Barta bounds for the 4fφ level of Li²⁺ beside an antiproton at R = 2.5

An electron in ℝ³ has H = −½Δ − 3/r_A + 1/r_B in atomic units, with A and B fixed 2.5 apart. With ξ = (r_A+r_B)/2.5 and η = (r_B−r_A)/2.5, 4fφ is ρ³e^(3iφ)f(ξ)g(η), in cylindrical ρ and φ, where f has no node and g has no node. We enclose its energy E without any integral.

Bounds are rounded outwards (lower ones down, upper ones up). Gaps come from the printed bounds.

For E = −(8/25)p², 2r_Ar_B(H−E) acts on fg as the sum of
X = −(ξ²−1)∂² − 8ξ∂ + p²(ξ²−1) − 5ξ and Y = −(1−η²)∂² + 8η∂ + p²(1−η²) − 10η.
X's lowest eigenvalue α and Y's lowest β grow with p and cancel at 4fφ, so α + β ≥ 0 at some p proves E ≥ −(8/25)p². By Barta's inequality they lie within the ranges of Xf/f and Yg/g for positive trial functions.

From below, take p = 0.648, t = (ξ−1)/(ξ+1) in [0,1), and f = (ξ+1)^(−0.14) e^(−0.648ξ)h(t). Then Xf/f has the term (1.296×3.86 − 5)ξ ≥ 0.00256, and the rest is 0.7414 + 0.4004t − [t(1−t)²h″ + (4 − 4.872t − 1.72t²)h′]/h. Put h = exp(∫v dt) with v = −0.06. That makes the rest
0.9814 + 0.1045t − 0.096t² − 0.0036t³,
whose turning and end values are 0.9814 at t = 0, 1.0093 at 0.53 and 0.9863 at 1. Adding the ξ term's 0.00256, α ≥ 0.984.
Put g = exp(∫v dη) with v = 1.22 − 0.09η. Then Yg/g = 0.4199 − 10η − 0.4199η² − (1−η²)(1.3984 − 0.2196η + 0.0081η²) + 8η(1.22 − 0.09η)
= −0.9785 − 0.0204η + 0.2504η² − 0.2196η³ + 0.0081η⁴,
whose turning and end values are −0.4800 at η = −1, −0.9789 at 0.04, −0.9430 at 0.75 and −0.9600 at 1. So β ≥ −0.979, α + β ≥ 0.005, and E ≥ −(8/25)(0.648)² ≥ −0.13437. Here and below, coefficients are shown rounded, but each step and value uses the exact ones.

From above, take p = 0.6455, and f = (ξ+1)^(−0.128) e^(−0.6455ξ)h(t). Then Xf/f has the term (1.291×3.872 − 5)ξ ≤ −0.001248, and the rest is 0.6772 + 0.3676t − [t(1−t)²h″ + (4 − 4.838t − 1.744t²)h′]/h. Put h = exp(∫v dt) with v = −0.051. That makes the rest
0.8812 + 0.1183t − 0.0837t² − 0.0026t³,
whose turning and end values are 0.8812 at t = 0, 0.9221 at 0.68 and 0.9132 at 1. Adding the ξ term's −0.001248, α ≤ 0.921.
Put g = exp(∫v dη) with v = 1.234 − 0.133η. Then Yg/g = 0.4167 − 10η − 0.4167η² − (1−η²)(1.3898 − 0.3282η + 0.0177η²) + 8η(1.234 − 0.133η)
= −0.9731 + 0.2002η − 0.1086η² − 0.3282η³ + 0.0177η⁴,
whose turning and end values are −0.9360 at η = −1, −1.0599 at −0.56, −0.9301 at 0.36 and −1.1920 at 1. So β ≤ −0.930, α + β ≤ −0.009, and E ≤ −(8/25)(0.6455)² ≤ −0.13333.

At p = 0.648, α's floor 0.984 becomes 0.74 without the coefficient −0.06. At p = 0.648, β's floor −0.979 becomes −10.72 without the coefficient 1.22 and −1.09 without the coefficient −0.09.

Tuning p and the polynomials in the two exponents, of the listed degrees in t and η, gives these bounds on E. It starts from a fit to the finite-difference results below. The slack is how far the floors lie under α and β at the true p.
degrees | lower | upper | gap/(−E) | slack under α, β | time
0, 0 | −0.359 | −0.054 | 228% | 0.3, 9 | 4 ms
0, 1 | −0.139 | −0.124 | 11% | 0.3, 0.09 | 30 ms
1, 2 | −0.13415 | −0.13347 | 0.51% | 0.02, 0.01 | 70 ms
1, 3 | −0.13402 | −0.13374 | 0.21% | 0.02, 0.0009 | 80 ms
2, 4 | −0.1337995 | −0.1337945 | 0.0037% | 4×10⁻⁵, 0.0002 | 80 ms
3, 6 | −0.13379770 | −0.13379759 | 8.2×10⁻⁵% | <10⁻⁶, 2×10⁻⁶ | 0.1 s

Finite differences, uncertified, give E ≈ −0.133798 and α = −β ≈ 0.9620. At degree 2, the best Yg/g touches its floor at 0.15 (weight 0.87) and 1.00 (weight 0.13), the weights being the Lagrange multipliers of the search for the highest floor. As a distribution these have ⟨η⟩ = 0.26 and ⟨η²⟩ = 0.15, against the true 0.25 and 0.16.